Searching for the best lower bound from a fixed number of operators: 6 electrons in 5 orbitals of the triplet C[C]S with its C1–C2–S–H7 dihedral at 120°

The triplet C₂H₄S (SMILES C[C]S, with its heavy atoms numbered from the left), turned about its C2–S bond so that the dihedral C1–C2–S–H7 is 120° (from 100°). Bond lengths in Å: C2–S 1.67. We keep 6 electrons in 5 localized ROHF/cc-pVDZ orbitals of the triplet, and freeze the other 26. Filled in the mean field: 1 = σ(C2–S), 2 = p(S). Half filled: 3 = sp(C2), 4 = p(C2). Empty: 5 = σ*(C2–S).

Let a_p and b_p remove an up and a down electron from orbital p, and E_pq = a_p†a_q + b_p†b_q. Then H = Σ h_pq E_pq + ½ Σ (pq|rs) (E_pq E_rs − δ_qr E_ps) is defined by these rounded integrals, with h_pq = h_qp and (pq|rs) = (qp|rs) = (rs|pq). Any others are set to zero. That can drop small repulsion integrals. With that and the rounding, this H is only a model of the active space. Energies are in millihartree.
h11 = −3148, h22 = −2214, h33 = −2257, h44 = −2230, h55 = −2119, h12 = −1, h13 = −6, h14 = 8, h15 = −169, h23 = 88, h24 = −111, h25 = −14, h34 = −17, h35 = −40, h45 = 29
(11|11) = 667, (11|22) = 413, (11|33) = 442, (11|44) = 454, (11|55) = 556, (22|22) = 447, (22|33) = 288, (22|44) = 297, (22|55) = 391, (33|33) = 552, (33|44) = 463, (33|55) = 424, (44|44) = 513, (44|55) = 432, (55|55) = 524
(12|12) = 35, (13|13) = 38, (14|14) = 40, (15|15) = 118, (23|23) = 17, (24|24) = 24, (25|25) = 22, (34|34) = 36, (35|35) = 31, (45|45) = 25
(11|12) = 6, (11|13) = −17, (11|14) = 4, (11|15) = 62, (11|23) = −19, (11|24) = 28, (11|25) = 4, (11|34) = 9, (11|35) = 17, (11|45) = −12, (22|12) = 3, (22|13) = −24, (22|14) = 7, (22|15) = −45, (22|23) = 24, (22|24) = −29, (22|25) = −9, (22|34) = −5, (22|35) = 27, (22|45) = −7, (33|12) = −8, (33|13) = 49, (33|14) = −3, (33|15) = 95, (33|23) = −48, (33|24) = 45, (33|25) = 12, (33|35) = −22, (33|45) = 5, (44|12) = −5, (44|13) = 20, (44|14) = −22, (44|15) = 102, (44|23) = −36, (44|24) = 55, (44|25) = 10, (44|34) = −6, (44|35) = −22, (44|45) = −7, (55|12) = 8, (55|13) = −15, (55|15) = 58, (55|23) = −13, (55|24) = 18, (55|25) = 3, (55|34) = 6, (55|35) = 3, (55|45) = −6
(12|13) = −10, (12|14) = 15, (12|23) = −2, (12|24) = 2, (12|25) = −17, (12|34) = 9, (12|35) = −8, (12|45) = 12, (13|14) = 5, (13|15) = 22, (13|23) = −11, (13|24) = 9, (13|35) = 8, (13|45) = 6, (14|15) = −8, (14|23) = 5, (14|24) = −6, (14|25) = 3, (14|34) = 17, (14|35) = 7, (14|45) = 24, (15|23) = −27, (15|24) = 35, (15|25) = 9, (15|34) = 6, (15|35) = −24, (15|45) = 3, (23|24) = −16, (23|34) = 5, (23|35) = 10, (24|25) = 2, (24|34) = −4, (24|35) = −11, (25|35) = −3, (34|35) = 2, (34|45) = 6

E₀ is the lowest energy of this finite-basis H for 6 electrons with total spin 1. ⟨H⟩ is linear in the moments γ_pq = ⟨E_pq⟩ and Γ(pq|rs) = ⟨E_pq E_rs⟩ − δ_qr γ_ps, the spin-free one- and two-electron reduced density matrices (RDMs). As H is real, we can take the state to be real, with γ_pq = γ_qp and Γ(pq|rs) = Γ(rs|pq) = Γ(qp|sr). Minimizing ⟨H⟩ over all values of the moments that meet a chosen set of necessary conditions is a semidefinite program, and gives a lower bound (the variational 2-RDM method, or bootstrap).

Our operators are the excitations E_pq, the triplet excitations M_pq = √6 b_p†a_q, the singlet pairs S_pq = b_q a_p + b_p a_q, the triplet pairs T_pq = √6 a_q a_p, the hole pairs S† and T†, and c_p = √2 a_p and c†. The square roots only clear fractions. Averaging a state over all directions of its spin leaves γ and Γ unchanged, so we always do so, for trial states too. Then γ and Γ determine the averages of our operators' products, through ⟨a_p†a_q⟩ = γ_pq/2, ⟨a_p†b_r†b_s a_q⟩ = [2Γ(pq|rs) + Γ(ps|rq)]/6 and ⟨a_p†a_r†a_s a_q⟩ = [Γ(pq|rs) − Γ(ps|rq)]/6, and the same with a and b exchanged.

The N-representability conditions that we impose are:
- Sum rules, two for the number of electrons and one for the total spin: Σ γ_pp = 6, Σ_r Γ(pq|rr) = 5γ_pq and Σ Γ(pq|qp) = −10.
- The square O†O has ⟨O†O⟩ ≥ 0 for every real combination O of the operators in a chosen basis, so that their moment matrix ⟨A†B⟩ is positive semidefinite. It has a block for each type of operator, and the constant 1 counts as type E. Complete blocks give the P (S, T), Q (S†, T†) and G (E, M) conditions.

For a cubic operator O, the three-body terms cancel in the anticommutator {O†, O} = O†O + OO†, which we take as its square. So ⟨{O†, O}⟩ ≥ 0 is one more condition on the same moments (Erdahl). Cubic operators in the basis get blocks of their own, with entries ⟨{A†, B}⟩. The blocks Ec and Ma hold the products E_pq c_r (spin 1/2) and M_pq a_r (spin 3/2), and if complete they give the T2 condition. Sc and Ta hold S_pq c_r (spin 1/2) and T_pq a_r (spin 3/2), and give T1. Not all are independent, as S_pq c_r + S_qr c_p + S_rp c_q = 0.

This H is small enough to diagonalize, so we do that first. To make a trial state, we take the main kets of the exact lowest state, and optimize and round their amplitudes. This trial state, which we don't normalize, gives an upper bound. In its kets, pq creates the singlet pair a_p†b_q† + a_q†b_p†, pp creates a_p†b_p†, and a lone p creates a_p†.
ψ = 500|11 22 3 4⟩ − 33|22 55 3 4⟩ − 15|22 45 1 3⟩ − 12|15 44 2 3⟩ + 11|11 33 2 4⟩ − 11|15 33 2 4⟩ + 10|11 35 2 4⟩ − 10|22 55 1 4⟩ + 9|11 44 2 3⟩ + 9|11 44 2 5⟩ − 8|11 55 3 4⟩ − 8|22 33 4 5⟩ + 6|13 22 4 5⟩ + 4|11 25 3 4⟩ + 4|15 22 3 4⟩ + 4|22 33 1 5⟩ − 4|22 44 1 5⟩ + 3|12 55 3 4⟩ − 3|22 44 3 5⟩ − 3|33 44 1 2⟩ − 2|12 44 3 5⟩ + 2|22 33 1 4⟩ + |13 55 2 4⟩ + |44 55 2 3⟩
Its energy is U ≈ −9259.038, and its correlation energy, counted from its first ket, is 14.0. The orbitals hold 1.99, 2.00, 1.00, 1.00 and 0.02 electrons, each rounded separately. By the gap we mean U minus the lower bound, and by a gain or loss a rise or fall of the lower bound. We also use E₀ to judge our progress and decide when to stop.

We start with every linear and quadratic operator in the basis. The bound is then −9261.930.

We may add 14 operators, and want the smallest gap. We first choose them greedily. At each step we look for single operators or small groups that would rule out the current minimizer, and shortlist them, mainly by cheap estimates that use ψ. We try each candidate by solving again, and keep the one that raises the bound most per operator. Those that we show or work through are picked afterwards: the winner, and a sample that favours large gains and violations. Choices are made before rounding, and ties or very near ties are broken arbitrarily. Gains, losses and computed bounds follow from the rounded gaps, so a very small gain or loss shows as zero. Moments, matrix entries, weights and other diagnostics are each rounded from unrounded values, so they can disagree in the last digits, or show as zero when small. Numbers are computed in floating point unless they are called proved. Proved bounds are rounded outwards, and the windows between them come from the printed numbers, as do percentages. By the minimizer we mean the optimal moments, taken near their analytic centre if they aren't unique.

The dual solution is a certificate: it writes ⟨H⟩ as the bound plus nonnegative terms, such as weighted squares. A term's slack is its value in ψ, so the slacks add up to the gap and show where the bound, or ψ, falls short. In a tight certificate, an operator's square can therefore have a large weight only if the operator nearly annihilates ψ. A certificate's split into squares isn't unique, so squares that we quote in different places can come from different splits. If a square averages to −v at the minimizer, forcing it up to zero should raise the bound by about kv²/2, where k is its stiffness. A new operator often gains more than that, since it allows other squares too. One extra solve gives the stiffness of every square: 1/k = gᵀ(∇²Φ)⁻¹g, where g is the gradient of that average with respect to the independent moments, and Φ = −μ Σ log det is the interior-point solver's barrier, summed over the blocks and scalar inequalities, at the central path's point with μ = gap/200.

Step 1. The gap is 2.892. We try 22 candidates, and show 7.
Slack in each block or other part of the certificate, leaving out any that rounds to zero: E 1.13, M 0.78, S 0.07, S† 0.39, T† 0.52.
The off-diagonal moments that lower the minimizer's energy most, relative to ψ, are Γ(14|45) = −0.09 (−0.05 in ψ; coefficient 48 in ⟨H⟩, counting every term with this moment), Γ(15|15) = −0.141 (−0.130 in ψ; coefficient 118 in ⟨H⟩) and Γ(15|44) = −0.009 (−0.005 in ψ; coefficient 204 in ⟨H⟩).
add | lowest eigenvector of the enlarged matrix | eigenvalue −v | eigenvector's square in ψ | k | kv²/2 | gain
E41c1, E45c1, E45c5 | E45c1 + 0.08 E41c1 − 0.08 E45c5 | −0.0070 | 0.0064 | 6000 | 0.15 | 0.099
M11a4, M51a4, M54a5 | 0.9 M54a5 − 0.4 M11a4 + 0.04 M51a4 | −0.0068 | 0.0092 | 3400 | 0.079 | 0.100
M11a4, M52a5, M54a5 | 0.9 M54a5 − 0.4 M52a5 − 0.2 M11a4 | −0.0041 | 0.011 | 3200 | 0.027 | 0.040
M44a5, M51a5 | M51a5 − 0.06 M44a5 | −0.011 | 0.010 | 6100 | 0.37 | 0.226
M51a5, M53a5 | 0.8 M51a5 − 0.6 M53a5 | −0.0030 | 0.010 | 5500 | 0.025 | 0.033
S12c4, S44c5 | S44c5 − 0.04 S12c4 | −0.0047 | 0.0054 | 760 | 0.008 | 0.009
S24c1, S44c5 | S44c5 + 0.06 S24c1 | −0.0086 | 0.0021 | 740 | 0.027 | 0.026
We keep M44a5 and M51a5. The new certificate has M44a5 in the square of M51a5 − 0.06 M44a5, with weight 26.

Step 2. The gap is 2.666. We try 53 candidates, and show 7.
The minimizer has γ55 = 0.020 (0.016 in ψ) and Γ(35|35) = −0.0019 (−0.0002 in ψ; coefficient 31 in ⟨H⟩). For A = S33c1, B = S55c1 and C = S23c5,
⟨{A†, A}⟩ = 8 − 4γ11 − 8γ33 + 4Γ(11|33) + 4Γ(33|33) = 0.002
⟨{A†, B}⟩ = 4Γ(35|35) = −0.0075, ⟨{B†, B}⟩ = 8 − 4γ11 − 8γ55 + 4Γ(11|55) + 4Γ(55|55) = 0.003
⟨{A†, C}⟩ = 2Γ(15|32) = −0.008, ⟨{B†, C}⟩ = −2Γ(12|53) − 2Γ(13|52) = −0.001, ⟨{C†, C}⟩ = 4 − 2γ22 − 2γ33 − 2γ55 + 2Γ(22|33) + Γ(22|55) + 2Γ(23|32) + Γ(33|55) = 0.02
So O = A + 0.8B + 0.3C has ⟨{O†, O}⟩ = −0.012, against 0.0083 in ψ.
Adding S23c5, S33c1 and S55c1 would give the enlarged matrix the lowest eigenvalue −0.0065, whose eigenvector's square has stiffness 840, which suggests a gain of 0.018. They gain 0.019, though none of them helps alone.
Other candidates:
add | eigenvector | −v | in ψ | k | kv²/2 | gain
E41c1, E41c5, E43c5, E45c1, E45c5 | 0.7 E45c1 − 0.6 E41c5 + 0.3 E43c5 + 0.1 E41c1 + … | −0.017 | 0.0059 | 3000 | 0.43 | 0.313
E41c1, E41c5, E45c1, E45c5 | 0.7 E45c1 − 0.7 E41c5 + 0.1 E41c1 − 0.1 E45c5 | −0.015 | 0.0061 | 3100 | 0.35 | 0.237
M34a5 | M51a5 − 0.06 M44a5 − 0.018 M34a5 | −0.00062 | 0.010 | 34000 | 0.007 | 0.014
M41a5 | 0.8 M51a5 + 0.6 M41a5 − 0.05 M44a5 | −0.0017 | 0.0082 | 6500 | 0.009 | 0.016
S24c5, S33c1, S44c1, S55c1 | 0.7 S55c1 + 0.6 S33c1 + 0.4 S44c1 − 0.2 S24c5 | −0.0071 | 0.0049 | 1900 | 0.048 | 0.039
S33c1, S55c1 | 0.7 S33c1 + 0.7 S55c1 | −0.0048 | 0.0066 | 780 | 0.009 | 0.009
We keep E41c1, E41c5, E43c5, E45c1 and E45c5.

Step 3. The gap is 2.353. We try 51 candidates, and show 9.
Terms with most slack, taking at most one from each block: the square of T15† + 0.15 T25† + 0.09 T13† − 0.09 T23† + … with weight 88 has 0.44; the square of E15 − 0.77 E35 − 0.73 E11 + 2.45 + … with weight 96 has 0.36; the square of M15 − 0.22 M55 − 0.18 M11 − 0.16 M35 + … with weight 110 has 0.33.
(a) The minimizer has γ55 = 0.019 (0.016 in ψ) and Γ(35|53) = −0.011 (−0.007 in ψ; coefficient 31 in ⟨H⟩). For A = S33c5, B = S35c1 and C = S13c5,
⟨{A†, A}⟩ = 8 − 8γ33 − 4γ55 + 4Γ(33|33) + 4Γ(33|55) = 0.001
⟨{A†, B}⟩ = 2γ13 − 2Γ(13|33) + 2Γ(15|53) = −0.007, ⟨{B†, B}⟩ = 4 − 2γ11 − 2γ33 − 2γ55 + Γ(11|33) + Γ(11|55) + 2Γ(33|55) + 2Γ(35|53) = 0.002
⟨{A†, C}⟩ = −4γ13 + 4Γ(13|33) + 2Γ(13|55) = 0.003, ⟨{B†, C}⟩ = −2 + γ11 + γ33 + γ55 − Γ(11|33) − Γ(13|31) + Γ(15|51) − Γ(33|55) − Γ(35|53) = 0.003, ⟨{C†, C}⟩ = 4 − 2γ11 − 2γ33 − 2γ55 + 2Γ(11|33) + Γ(11|55) + 2Γ(13|31) + Γ(33|55) = 0.000
So O = A + 0.9B − 0.8C has ⟨{O†, O}⟩ = −0.019, against 0.014 in ψ.
Adding S13c5, S33c5 and S35c1 would give eigenvalue −0.0075 and stiffness 1600, so we expect 0.045. They gain 0.051, though none of them helps alone.
(b) The minimizer has Γ(35|53) = −0.011 (−0.007 in ψ; coefficient 31 in ⟨H⟩) and Γ(13|35) = −0.046 (−0.032 in ψ; coefficient 16 in ⟨H⟩). For A = E31c5, B = E35c1, C = E31c1 and D = E35c5,
⟨{A†, A}⟩ = 2γ33 + Γ(11|55) + 2Γ(13|31) − Γ(33|55) = −0.001
⟨{A†, B}⟩ = −γ33 − Γ(13|31) + Γ(15|51) − Γ(35|53) = 0.0037, ⟨{B†, B}⟩ = 2γ33 − Γ(11|33) + Γ(11|55) + 2Γ(35|53) = 0.002
⟨{A†, C}⟩ = Γ(11|15) − Γ(13|35) − Γ(15|33) = 0.047, ⟨{B†, C}⟩ = Γ(11|15) + Γ(13|35) = −0.054, ⟨{C†, C}⟩ = γ33 + Γ(11|11) − Γ(11|33) = 0.99
⟨{A†, D}⟩ = Γ(13|35) + Γ(15|55) = −0.046, ⟨{B†, D}⟩ = −Γ(13|35) − Γ(15|33) + Γ(15|55) = 0.055, ⟨{C†, D}⟩ = Γ(15|15) = −0.14, ⟨{D†, D}⟩ = γ33 − Γ(33|55) + Γ(55|55) = 1.00
So O = A − 0.9B − 0.1C + 0.1D has ⟨{O†, O}⟩ = −0.022, against 0.015 in ψ.
Adding E31c1, E31c5, E35c1 and E35c5 would give eigenvalue −0.017 and stiffness 2900, so we expect 0.42. They gain 0.413.
Gains from other candidates: E31c1 and E31c5 → 0.125; E31c1, E31c5 and E35c1 → 0.271; E35c1 → 0.026; E42c1 → 0.002; M41a5 → 0.066; M53a5 → 0.031; T14a5 → 0.011.
We keep E31c1, E31c5, E35c1 and E35c5.

In tables, O combines the new operators, and perhaps some already in the basis, so that its square has a negative average at the minimizer.

Steps 4 to 6, showing only what we keep:
step | gap | add | O | ⟨{O†, O}⟩ | in ψ | gain
4 | 1.940 | E32c1 | E35c1 − 0.7 E31c5 + 0.1 E32c1 + 0.07 E31c1 − 0.07 E35c5 | −0.0069 | 0.013 | 0.151
5 | 1.789 | E42c1 | E35c1 − 0.7 E31c5 + 0.07 E31c1 − 0.07 E35c5 − 0.05 E42c1 + 0.04 E32c1 | −0.0039 | 0.0069 | 0.114
6 | 1.675 | E51c1 | (no short one found with round coefficients and a sizeable violation) | – | – | 0.044

With 14 operators added, the bound is −9260.669 and the gap is 1.631.

Later choices can make earlier ones redundant, so we next try swaps. We take out each of the added operators in turn, try up to 20 likely others in its place, and list the best of them. For up to seven rounds we make the best swap, unless it gains very little. After the first round, a table may show only the best swap and a random sample of the others.

Swap 1. The gap is 1.631.
take out | gap without it | put in | gap then
E31c1 | 1.810 | E15c5 | 1.767
E31c5 | 2.052 | E43c1 | 2.016
E32c1 | 1.836 | E35c2 | 1.794
E35c1 | 2.118 | E21c1 | 2.078
E35c5 | 1.795 | E15c5 | 1.754
E41c1 | 2.135 | E15c5 | 2.094
E41c5 | 2.001 | E21c1 | 1.943
E42c1 | 1.753 | E15c5 | 1.717
E43c5 | 1.772 | E43c1 | 1.722
E45c1 | 2.137 | E43c1 | 2.084
E45c5 | 2.094 | E15c5 | 2.057
E51c1 | 1.675 | E15c5 | 1.634
M44a5 | 1.631 | E15c5 | 1.590
M51a5 | 1.631 | E15c5 | 1.590
We swap M44a5 for E15c5.

Swap 2. The gap is 1.590.
Off the diagonal, the energy is lowered most by Γ(14|45) = −0.070 (−0.051 in ψ; coefficient 48 in ⟨H⟩), Γ(25|25) = −0.063 (−0.032 in ψ; coefficient 22 in ⟨H⟩) and Γ(15|44) = −0.0082 (−0.0048 in ψ; coefficient 204 in ⟨H⟩).
take out | gap without it | put in | gap then
E31c5 | 2.049 | E21c1 | 2.008
E41c1 | 2.105 | E53c3 | 2.069
E42c1 | 1.717 | E43c1 | 1.686
E51c1 | 1.634 | E43c1 | 1.607
M51a5 | 1.590 | E43c1 | 1.563
Without M51a5, the minimizer has Γ(11|35) = −0.008 (0.002 in ψ; coefficient 34 in ⟨H⟩). For A = E43c1, B = E45c1, C = E45c5 and D = E41c1,
⟨{A†, A}⟩ = 2γ44 + Γ(11|33) − Γ(11|44) + 2Γ(34|43) = 0.0022
⟨{A†, B}⟩ = Γ(11|35) + 2Γ(34|45) = −0.0025, ⟨{B†, B}⟩ = 2γ44 − Γ(11|44) + Γ(11|55) + 2Γ(45|54) = 0.0144
⟨{A†, C}⟩ = Γ(15|35) = 0.020, ⟨{B†, C}⟩ = −Γ(14|45) − Γ(15|44) + Γ(15|55) = 0.078, ⟨{C†, C}⟩ = γ44 − Γ(44|55) + Γ(55|55) = 1.00
⟨{A†, D}⟩ = Γ(11|13) + Γ(14|43) = −0.005, ⟨{B†, D}⟩ = Γ(11|15) + Γ(14|45) = −0.077, ⟨{C†, D}⟩ = Γ(15|15) = −0.13, ⟨{D†, D}⟩ = γ44 + Γ(11|11) − Γ(11|44) = 0.99
So O = A + 0.8B − 0.07C + 0.06D has ⟨{O†, O}⟩ = −0.0026, against 0.0089 in ψ.
We swap M51a5 for E43c1.

Swap 3. The gap is 1.563.
Terms with most slack: the square of T15† + 0.13 T13† + 0.13 T25† − 0.1 T12† + … with weight 72 has 0.36; the square of E45c1 − 0.81 E41c5 + 0.61 E43c5 − 0.6 E31c5 + … with weight 20 has 0.22; the square of E15 − 0.81 E11 − 0.75 E55 + 2.62 + … with weight 106 has 0.22.
take out | gap without it | put in | gap then
E15c5 | 1.602 | E43c3 | 1.579
E31c1 | 1.743 | E43c3 | 1.710
E31c5 | 2.016 | E43c3 | 1.944
E32c1 | 1.772 | E31c2 | 1.728
E35c1 | 2.100 | E21c1 | 2.047
E35c5 | 1.731 | E42c5 | 1.697
E41c1 | 2.077 | E21c5 | 2.031
E41c5 | 1.943 | E21c1 | 1.865
E42c1 | 1.686 | E42c5 | 1.668
E43c1 | 1.590 | E42c5 | 1.567
E43c5 | 1.686 | E34c5 | 1.661
E45c1 | 2.078 | E25c1 | 2.050
E45c5 | 2.053 | E53c3 | 2.013
E51c1 | 1.607 | E43c3 | 1.580
These swaps would gain very little, if anything, so we stop.

A greedy search favours the blocks that it has already opened. So for each block that lacks more than 5 operators at the start, we also try filling it first, and using the others only once it stops gaining. In both stages we undo any last steps that gain little per operator. These are the operators picked, with the gap after each:
Block Ec first: E41c1, E41c5, E45c1 and E45c5 → 2.496; E31c1, E31c5, E35c1 and E35c5 → 2.098; E32c1 → 1.915; E43c5 → 1.789; E42c1 → 1.675; E51c1 → 1.631; E15c5 → 1.590; E43c1 → 1.563.
Block Ma first: M44a5 and M51a5 → 2.666; M11a3 → 2.616; M13a5 → 2.521; M11a5 and M41a4 → 2.420; M33a5 → 2.370; E41c1, E41c5, E43c5, E45c1 and E45c5 → 2.145; M31a5 → 2.103.
Block Sc first: S11c5 and S15c3 → 2.864; S15c2 → 2.820; S22c5 → 2.775; S11c2 → 2.759; S24c5, S33c1, S34c5, S44c1 and S55c1 → 2.689; S11c4, S14c5, S45c1 and S55c4 → 2.314.
Block Ta first: we find no operator or small group in it that is worth adding.
We also try a beam search, with a tighter shortlist. It extends each basis by only its most promising candidates, and keeps the best four such bases of each size, counting those with equal gaps as one. It picks these, with the gap after each: E41c1, E41c5, E45c1 and E45c5 → 2.496; E43c5 → 2.420; E31c1, E31c5, E32c1, E35c1 and E35c5 → 1.789; E42c1 → 1.675; E51c1 → 1.631; E15c5 → 1.590; E43c1 → 1.563.

We can also work downwards, by completing blocks and then repeatedly dropping the new operators that the certificate needs least, until few enough are left:
blocks completed | new operators | gap with them all | left after pruning | gap
Ec | 125 | 0.222 | E11c4, E14c1, E14c5, E15c1, E31c1, E31c5, E32c1, E33c5, E35c1, E42c1, E54c1, E54c5, E55c4, E55c5 | 2.118
Sc | 50 | 0.955 | S11c3, S11c4, S11c5, S14c5, S22c1, S22c5, S33c1, S33c5, S34c5, S44c1, S45c1, S55c1, S55c3, S55c4 | 2.247
We also try completing block Ma, but even that doesn't beat the greedy choice, so we don't prune it.

The best choice that we kept is E15c5, E31c1, E31c5, E32c1, E35c1, E35c5, E41c1, E41c5, E42c1, E43c1, E43c5, E45c1, E45c5 and E51c1, with a gap of 1.563 against the greedy 1.631. It has 12 operators in common with the greedy choice.

Completing every cubic block would leave a gap of 0.207.

The sum-of-squares certificate for the conditions that we chose, rounded to rational numbers and verified in exact arithmetic, proves E₀ ≥ −9260.601. These are some of its main squares:
weight | operator | slack
449 | E15 − 0.22 E22 − 0.17 E11 + 0.77 + … | 0.12
104 | M15 − 0.14 M55 − 0.1 M11 − 0.07 M24 + … | 0.13
66 | E11 + 0.92 E55 + 0.49 E34 − 3.12 + … | 0.16
31 | S11† + 0.36 S24† + 0.29 S15† + 0.29 S44† + … | 0.02
26 | E45c1 − 0.85 E41c5 + 0.45 E43c5 + 0.14 E43c1 + … | 0.18
23 | E35c1 − 0.96 E31c5 + 0.31 E43c5 + 0.07 E41c5 + … | 0.10
The sum E11 + E55 counts the electrons in σ(C2–S) and σ*(C2–S) together, and that number fluctuates much less than its parts: its variance is 0.0027 in ψ, against 0.023 for E11 alone.
Since E45c1 takes an electron from the nearly empty σ*(C2–S), and its adjoint puts an electron into the nearly full σ(C2–S), both nearly annihilate ψ, and its square averages to only 0.0092 there.
Since E35c1 takes an electron from the nearly empty σ*(C2–S), and its adjoint puts an electron into the nearly full σ(C2–S), both nearly annihilate ψ, and its square averages to only 0.0091 there.

With the trial state, we have proved −9260.601 ≤ E₀ ≤ −9259.037, a window of 1.564, or 11% of ψ's correlation energy. Our earlier diagonalization gave E₀ ≈ −9259.097, so the lower bound is off by 1.504 and the upper by 0.060.